Delsarte–Yudin bounds for 15 quaternionic lines on ℍP² with the exponential repulsion exp(−2.5r)

N = 15 lines in quaternionic 3-space act as classical particles. Unit vectors x and y have the distance r = √(1 − |⟨x,y⟩|²). The energy E sums exp(−2.5r) over all 105 pairs, and E₀ is its minimum.

Bounds are rounded outwards (lower ones down, upper ones up). Gaps come from the printed bounds.

Write exp(−2.5r) as f(t), with t = |⟨x,y⟩|². The zonal polynomials of ℍP² are P₁ = (3t − 1)/2, P₂ = (28t² − 21t + 3)/10, P₃ = (30t³ − 36t² + 12t − 1)/5, P₄ = (99t⁴ − 165t³ + 90t² − 18t + 1)/7, … By the addition theorem, each structure factor S_k = 1 + (2/15) Σ_pairs P_k(t) is a sum of squares. For h = Σ c_k P_k,
E = 112.5 c₀ − 7.5 h(1) + Σ_pairs (f − h) + 7.5 Σ_(k≥1) c_k S_k,
so E₀ ≥ 112.5 c₀ − 7.5 h(1) if h ≤ f and c₁, c₂, … ≥ 0.

Where should h touch f? The uniform moments are ⟨t^j⟩ = 1/3, 1/7, … If S₁ to S_m vanished, a particle's 14 partners would have Σ t^j = 15⟨t^j⟩ − 1 = 4, 8/7, … up to j = m. Rule m, the Gauss or Radau quadrature for these sums, puts w partners at each root t of a polynomial. As f's derivatives are nonnegative, its Hermite interpolant there is an h ≤ f. Each has c_k ≥ 0, and proves E₀ ≥ 7.5 Σ w f. The last column is the rule's own 1 + Σ w P_(m+1)(t), which no real configuration can make negative. All entries are calculated from the unrounded t and w.
m | polynomial | t (w) | f(t) | lower bound | S_(m+1)
1 | 7t − 2 | 2/7 (14) | 0.1209 | 12.69330530 | 0
The rule for m = 2 is the same. Rule 1 has S₃ = 1.5, S₄ = 1.0, S₅ = 0.81, S₆ = 1.1, S₇ = 1.0, and nothing negative up to k = 12, so by duality those degrees add nothing.

The best of 1000 numerical descents has, numerically, the same distances around every particle. Its pairs lie at t = 2/7 (×105), where f = 0.1209. Its verified energy gives 12.69330530 ≤ E₀ ≤ 12.69330531. Random positions average 14.588, so the correlation energy (the amount that the upper bound saves) is 1.895. Relative to the correlation energy, the gap is under 10⁻⁵% at degree 1.

This configuration is thus optimal to the accuracy shown. Numerically it has S₁ = 0, S₂ = 0, S₃ = 1.53.